Weighted clusters for the SU(4) Heisenberg model on a six-coordinated tetragonal net, J = (0.5, 1, 0.3)

SU(4) spins, each with four colours, sit on an infinite six-coordinated tetragonal net. Its 3D cell has eight sites (A1 to A8), and A3(0,0,1) is A3 shifted by (0,0,1) cells. Each cell's 24 bonds form three symmetry classes:
class 1, J₁ = 0.5: A1–A3, A1–A3(0,0,1), A2–A5, A2–A5(0,0,1), A4–A6, A4–A6(0,0,−1), A7–A8, A7–A8(0,0,−1) (making chains)
class 2, J₂ = 1: A1–A1(0,0,1), A2–A2(0,0,1), A3–A3(0,0,1), A4–A4(0,0,1), A5–A5(0,0,1), A6–A6(0,0,1), A7–A7(0,0,1), A8–A8(0,0,1) (making chains)
class 3, J₃ = 0.3: A1–A2, A1–A6(1,0,−2), A2–A8(1,0,1), A3–A4, A3–A5(0,1,−1), A4–A7(0,1,2), A5–A7, A6–A8 (making chains)
H = Σ J Pᵢⱼ counts each bond once. Pᵢⱼ swaps two sites' colours. Bound the ground-state energy per site, e.

Bounds are rounded outwards (lower ones down, upper ones up). Unless stated otherwise, gaps and percentages come from the printed numbers.

Let p₁, p₂, p₃ be the means of ⟨P⟩ over each class. Then e = 0.5 p₁ + p₂ + 0.3 p₃. The contents of Young diagrams with at most four rows show p₂ ≥ −1 on a bond, 2p₁ + 2p₂ ≥ −3 on a four-arm star (A1, A3, A1(0,0,1), A1(0,0,−1), A3(0,0,1)) and 2p₁ + 2p₂ + 2p₃ ≥ −3 on a six-arm star (A1, A2, A3, A1(0,0,1), A1(0,0,−1), A3(0,0,1), A6(1,0,−2)). Multiplying by 0.5, 0.1 and 0.15 and summing gives e ≥ −1.2500.

Any state bounds e from above. These repeat a unit along the given cell vectors, perhaps with commuting or disjoint gates on top, so that interval arithmetic can evaluate them on the infinite lattice.
optimized unit | repeated by | e ≤
16 unentangled spins | (1,0,0) (0,1,0) (0,0,2) | 10⁻⁶
four 6-site clusters | (1,0,1) (0,1,2) (0,0,3) | −0.5570
four 6-site clusters joined by nine 2-site gates | (1,0,1) (0,1,2) (0,0,3) | −0.6036

For Anderson's cluster bound, spread one cell's total couplings, 4 for p₁, 8 for p₂ and 2.4 for p₃, over the matching terms in a cluster, to make an operator W. Averaged over its symmetry copies, ⟨W⟩ = 8e in the ground state, so e ≥ λ/8 for its lowest eigenvalue λ. The weights can be tuned, and other terms added with weights that cancel over equivalent places, since neither changes that average. These are four of 20 clusters tried with tuned weights, each the best trade-off of bound and simplicity in its size range, except II, picked as a weaker contrast:
I, A1 with its six neighbours: A1, A3, A3(0,0,1), A1(0,0,1), A1(0,0,−1), A2, A6(1,0,−2)
II, a triangle with four of its ten neighbours: A1, A3, A1(0,0,−1), A1(0,0,1), A1(0,0,−2), A2(0,0,−1), A6(1,0,−2)
III, a triangle with six of its ten neighbours: A1, A3, A1(0,0,−1), A3(0,0,1), A3(0,0,−1), A1(0,0,1), A1(0,0,−2), A2(0,0,−1), A6(1,0,−2)
IV, a class-3 bond with eight of its ten neighbours: A1, A2, A1(0,0,1), A2(0,0,−1), A1(0,0,−1), A2(0,0,1), A5, A3(0,0,1), A3, A5(0,0,1)

The table has certified lower bounds on e, with the number of free weights in brackets. The gap is from a row's best bound to the best trial state's energy, relative to 1.0536, that state's depth below the infinite-temperature energy 0.45.
cluster | sites | bonds by class | equal weights | tuned weights | added pair terms | added three-site terms | gap | seconds
I | 7 | 4+3+2 | −1.1138 | −1.1130 (2) | none free | −1.1118 (4) | 48% | 0.4
II | 7 | 2+3+2 | −1.3136 | −1.2838 (1) | none free | none free | 65% | 0.3
III | 9 | 6+5+2 | −1.2169 | −1.0407 (4) | −1.0248 (6) | not run | 40% | 1
IV | 10 | 8+6+3 | −1.1414 | −1.0782 (6) | −1.0771 (9) | not run | 45% | 5
On III, tuned weights close 29% of the gap from −1.2169 and added pair terms 2.6%. The 9 sites of III beat the 10 of IV by 0.0523.

Number the sites of III from 1 to 9. Each row's terms share its weight evenly.
for | terms | equal weight | mean in a ground state of that W | tuned weight
p₁ | 1–2, 2–3 | 4/3 | −0.089 | 2.52
p₁ | 1–4, 3–5 | 4/3 | −0.622 | 1.45
p₁ | 4–6, 5–7 | 4/3 | −0.791 | 0.03
p₂ | 1–3 | 1.6 | −0.214 | 3.91
p₂ | 1–6, 3–7 | 3.2 | −0.948 | 2.53
p₂ | 2–4, 2–5 | 3.2 | −0.793 | 1.56
p₃ | 1–9, 3–8 | 2.4 | −0.757 | 2.4
Equal weights let p₂ be −0.948 on 1–6 but −0.214 on the equivalent 1–3. Tuning gives these two terms the weights 1.3 and 3.9, and both means become −0.651 in a mixture of the tuned W's lowest states. For the Young diagrams [3,2,2,2], [6,1,1,1], [3,3,2,1], [4,2,2,1], [5,2,1,1], W's lowest levels are −8.3252, −8.3074, −8.2896, −8.1695, −8.1603, and no other sector goes below the least of them. With these rounded weights, interval Cholesky factorization proves W ≥ −8.3252, so e ≥ −1.0407.

That optimum still tells apart operators that the lattice makes equivalent. Added terms equalize the sets (a) and (b) in turn.
set | added terms | mean just before its turn | weight
(a) | P on 1–5, 3–4 | 0.548 | 0.35
(a) | P on 2–6, 2–7 | 0.176 | −0.35
(b) | P on 1–7, 3–6 | 0.061 | 0.23
(b) | P on 4–5 | −0.249 | −0.23
The seven earlier weights are now 2.63, 0.91, 0.46, 3.07, 2.73, 2.2, 2.4. With this rounding, W ≥ −8.1987, so e ≥ −1.0249, a gain of 0.0158. With unrounded weights, the two steps bring 73% and 27% of the gain. The table's −1.0248 comes from a separate certificate, with the weights tuned to seven decimals.

The best lower bound is the table's entry for III with added pair terms, whose certificate isn't printed. So −1.0248 ≤ e ≤ −0.6036, which is 0.6036 to 1.0248 below the unentangled state's 0.
uncertified mean | optimum of cluster III | best trial state | difference × coefficient in e
p₁ | −0.4018 | −0.2363 | 0.0828
p₂ | −0.6505 | −0.5459 | 0.1046
p₃ | −0.5777 | 0.2012 | 0.2337
The last column adds up to 0.4211, which differs from cluster III's gap of 0.4212 owing to rounding.

Retuning cluster I, without added terms, at other values of J₃ gives these bounds, beside its uncertified means:
J₃ | e ≥ | p₁ | p₂ | p₃
−0.3 | −1.2133 | −0.59 | −0.72 | 0.66
−0.1 | −1.1199 | −0.17 | −1.00 | 0.40
0.1 | −1.0766 | −0.16 | −1.00 | 0.02
0.5 | −1.1897 | −0.03 | −0.96 | −0.43
0.7 | −1.2806 | 0.01 | −0.96 | −0.47
1.1 | −1.5258 | 0.04 | −0.50 | −0.95